The mean radius and mean inverse radius of a valence electron in Hellmann's pseudopotential, for l = 1

One particle moves in the 3D continuum with H = −½∇² + V, where V = −1/r + exp(−4r)/r. Its lowest state with angular momentum l = 1 is ψ, with energy E₀. Enclose the mean radius ⟨r⟩ and the mean inverse radius ⟨1/r⟩, using trial functions that are r exp(−κr) times a polynomial of n terms. Bounds are rounded outwards. Widths are taken from the printed bounds; other table entries, intermediate steps and diagnostics use unrounded values.

The bound τ is rounded up, except where it multiplies another number. The table's energies E are rounded up too.

The core term is positive, so V ≥ −1/r, and the second l = 1 level is at least that Coulomb problem's, β = −1/18.

Take the radial trial function φ = g = r exp(−r/2). Averages over the density g²r² are [rᵏ exp(−μr)] = (1/24)(k + 4)!/(1 + μ)^(k + 5). Hφ = hg, with h = −1/8 + exp(−4r)/r. So E = [h] = −1/8 + 1/2500 = −623/5000 = −0.1246, and [h²] = 1/64 − 1/10000 + 1/8748 ≈ 0.0156393, which before rounding leaves the variance σ² ≈ 0.00011415. By Temple and Eckart, φ's angle to ψ has tan θ ≤ τ = σ/(β − E) = 0.010684/0.069044 ≈ 0.155.

A small angle alone does not bound an unbounded A. But expanding ⟨ψ|A|φ⟩ about either state shows that their means differ by at most τ(Δ + Δ_ψ), where Δ and Δ_ψ are the standard deviations of A in φ and ψ. For A = r, φ has ⟨A⟩ = 5 and ⟨A²⟩ = 30, so Δ = 2.236. The gap limits ψ's spread: Aψ's excited part has the energy ½⟨A′²⟩, so Δ_ψ² ≤ ⟨A′²⟩/(2(β − E)) ≤ 2.692². So ⟨A⟩ ≤ 5.000 + 0.1547×(2.236 + 2.692) ≈ 5.763. From below, A ≥ 0 is enough (Weinhold): ⟨A⟩ ≥ ⟨ψ|A|φ⟩²/5.000 ≥ (5.000 − 0.1547×2.236)²/(5.000(1 + τ²)) ≈ 4.230.

For A = 1/r, φ has ⟨A⟩ = 1/4 = 0.25 and ⟨A²⟩ = 1/12, so Δ = 0.1443. For l = 1, the kinetic energy T obeys T/2 − 1/r ≥ −1/4, so T ≤ 2(H + 1/4), and Hardy's 1/r² ≤ 8T/9 gives Δ_ψ² ≤ 0.2229 − ⟨A⟩² ≤ 0.4266², with the lower bound found next. So ⟨A⟩ ≤ 0.2500 + 0.1547×(0.1443 + 0.4266) ≈ 0.3384. From below, A ≥ 0 is enough (Weinhold): ⟨A⟩ ≥ ⟨ψ|A|φ⟩²/0.2500 ≥ (0.2500 − 0.1547×0.1443)²/(0.2500(1 + τ²)) ≈ 0.2024.

Each row takes the round κ with the least τ, in a range set by a numerical estimate of ⟨r⟩, with round coefficients up to n = 2 and Ritz vectors beyond, all evaluated in exact rationals. The times leave out the search:
n | κ | ms | E | σ | τ | ⟨r⟩ in φ | in ψ | ⟨1/r⟩ in φ | in ψ
1 | 1/2 | 0.6 | −0.124600 | 0.0107 | 0.155 | 5.000 | [4.23, 5.77] | 0.2500 | [0.202, 0.339]
2 | 1/2 | 0.9 | −0.124494 | 0.00922 | 0.134 | 5.185 | [4.50, 5.86] | 0.2409 | [0.201, 0.317]
3 | 3/8 | 2 | −0.124575 | 0.00886 | 0.129 | 5.022 | [4.39, 5.66] | 0.2475 | [0.209, 0.320]
4 | 3/4 | 3 | −0.124587 | 0.00482 | 0.0699 | 4.997 | [4.67, 5.34] | 0.2489 | [0.228, 0.288]
6 | 4/5 | 6 | −0.124616 | 0.00333 | 0.0483 | 5.022 | [4.79, 5.26] | 0.2484 | [0.234, 0.276]
8 | 1 | 10 | −0.124615 | 0.00140 | 0.0204 | 5.020 | [4.92, 5.13] | 0.2484 | [0.242, 0.260]
12 | 1 | 22 | −0.124617 | 0.000189 | 0.00275 | 5.022 | [5.010, 5.036] | 0.2484 | [0.2476, 0.2499]

The last intervals are 0.52% and 0.92% of their middles wide. Finite differences (uncertified) give ⟨r⟩ = 5.022 and ⟨1/r⟩ = 0.2484, and the rest of the spectrum from −0.0554, so β keeps 99.8% of the gap. The worked φ's true tan θ is 0.0057, against 0.16. For ⟨r⟩, the true Δ_ψ is 2.24, against the last row's bound of 2.70.